A particle in a floor plan of 15 rectangles

· · A · · ·
· B C · · ·
D E F · · ·
G H I J K L
M N O · · ·

The columns are 1, 3, 2, 2, 3 and 1 wide, and the rows, from the top, 1, 2, 4, 4 and 2 high. Bound the lowest eigenvalue λ of the continuum −∇² in the lettered region, with ψ = 0 on its walls. Then bound the probabilities of some well-occupied rectangles.

Bounds, including those on probabilities, are rounded outwards (lower ones down, upper ones up). Gaps and the probabilities' ranges come from the printed bounds.

Enlarging the region lowers λ, so the enclosing 12×13 box gives λ ≥ π²(1/144 + 1/169) ≥ 0.1269. Rounding it into a disc of the same area 96 also lowers it (Faber–Krahn), so λ ≥ 2.4048²π/96 ≥ 0.1892. Along a wall-to-wall chord of length ℓ, the kinetic energy is at least π²/ℓ² per unit probability. Summed over the axis-parallel chords through a point, 1/ℓ² is 1/169 + 1/144 = 313/24336 in I; 1/144 + 1/144 = 1/72 in H; 1/144 + 1/100 = 61/3600 in G; 1/169 + 1/36 = 205/6084 in F and O; 1/144 + 1/36 = 5/144 in E and N; 1/100 + 1/36 = 17/450 in D and M; and no less in A, B, C, J, K and L. So λ ≥ 313π²/24336 ≥ 0.1269.

The inscribed 6×10 rectangle DEFGHIMNO gives λ ≤ 17π²/450 ≤ 0.3729. A better trial state mixes the normalized ground states of three rectangles, each extended by zero: u₁ on DEFGHIMNO (6×10, level 0.3729), u₂ on BCEFHINO (5×12, level 0.4634) and u₃ on GHIJKL (12×4, level 0.6854). Where they overlap, (∫uᵢuⱼ, ∫∇uᵢ·∇uⱼ) is (0.904, 0.310) for u₁u₂; (0.442, 0.0741) for u₁u₃; (0.388, 0.0533) for u₂u₃. These are rounded to the safe side, and ψ = 10u₁ + 2u₂ + 3u₃ has ∫ψ² ≥ 180.336 and ∫|∇ψ|² ≤ 62.7978, so λ ≤ 0.3483.

Hersch's method gives each shared edge its own number p, and adds p∫ψ² over that edge to the energy on one side and −p∫ψ² on the other, which changes nothing in total. Each rectangle then separates into intervals with these Robin coefficients at their ends (∞ at walls), and λ is at least the lowest rectangle's level. The table gives each interval's two coefficients and its ground state, with rounded constants and coordinates measured within the rectangle, and adds up the exact levels, each rounded down.

rectangle | x ends: ground state | y ends: ground state | level ≥
A | (∞, ∞): sin(πx/2) | (−1.63, ∞): sinh(1.46(1−y)) | 2.467 − 2.146 = 0.321
B | (∞, 0.28): sin(0.658x) | (−0.58, ∞): sinh(0.352(2−y)) | 0.432 − 0.124 = 0.308
C | (−0.28, ∞): sin(0.550(2−x)) | (−0.38, 1.63): sin(0.0553(2−y) + 0.034) | 0.302 + 0.003 = 0.305
D | (∞, −0.95): sin(0.385x) | (0, ∞): cos(πy/8) | 0.148 + 0.154 = 0.302
E | (0.95, 0.22): sin(0.500x + 0.48) | (−0.08, 0.58): sin(0.215(4−y) + 0.35) | 0.250 + 0.046 = 0.296
F | (−0.22, ∞): sin(0.613(2−x)) | (−0.29, 0.38): sinh(0.281(4−y) + 0.95) | 0.375 − 0.079 = 0.296
G | (∞, −0.92): sin(0.486x) | (0.41, 0): cos(0.254(4−y)) | 0.236 + 0.064 = 0.300
H | (0.92, 0.11): sin(0.451x + 0.46) | (0.43, 0.08): cos(0.303y − 0.96) | 0.203 + 0.092 = 0.295
I | (−0.11, 0.57): sin(0.356(2−x) + 0.56) | (0.65, 0.29): sin(0.407y + 0.56) | 0.126 + 0.165 = 0.291
J | (−0.57, 0.58): sinh(0.569(2−x) + 2.3) | (∞, ∞): sin(πy/4) | −0.324 + 0.616 = 0.292
K | (−0.58, 1.1): sinh(0.568(3−x) + 0.57) | (∞, ∞): sin(πy/4) | −0.323 + 0.616 = 0.293
L | (−1.1, ∞): sinh(0.553(1−x)) | (∞, ∞): sin(πy/4) | −0.307 + 0.616 = 0.309
M | (∞, −0.94): sin(0.422x) | (∞, −0.41): sin(0.361y) | 0.177 + 0.130 = 0.307
N | (0.94, 0.08): sin(0.438x + 0.44) | (∞, −0.43): sin(0.320y) | 0.192 + 0.102 = 0.294
O | (−0.08, ∞): sin(0.731(2−x)) | (∞, −0.65): sinh(0.489y) | 0.534 − 0.239 = 0.295

Hence λ ≥ 0.291, set by I. Subdividing tightens this. Each row below uses the optimal p on its grid for the lower bound, and Rayleigh–Ritz with piecewise biquadratic functions for the upper one. Graded parts grow as 1:3:5:… from both ends.

parts per side | numbers p | functions | lower | upper | gap/upper | time
1 | 19 | 39 | 0.295 | 0.313 | 5.8% | 8 ms
2 equal | 98 | 197 | 0.299 | 0.311 | 3.9% | 20 ms
4 equal | 436 | 873 | 0.3040 | 0.3097 | 1.8% | 50 ms
8 equal | 1832 | 3665 | 0.3066 | 0.3092 | 0.84% | 0.3 s
8 graded | 1832 | 3665 | 0.3077 | 0.3090 | 0.42% | 0.2 s
16 graded | 7504 | 15009 | 0.30857 | 0.30892 | 0.11% | 0.9 s

The certificate's 0.291 closes 85% of the gap between Faber–Krahn's 0.1892 and the upper bound 0.30892.

Add a potential ±v where the ground state has probability P. As a trial state it gives λ(±v) ≤ λ ± vP, so with λ ≤ 0.30892, Hersch's lower bounds on λ(+v) and λ(−v) confine P.

place | v | λ(+v) ≥ | λ(−v) ≥ | proved range of P | best trial state
H | 0.05 | 0.32704 | 0.28802 | 36.2% to 41.8% | 39.1%
E | 0.05 | 0.31930 | 0.29536 | 20.7% to 27.2% | 23.9%
I | 0.05 | 0.31778 | 0.29798 | 17.7% to 21.9% | 19.7%
F | 0.1 | 0.31501 | 0.30050 | 6.0% to 8.5% | 7.2%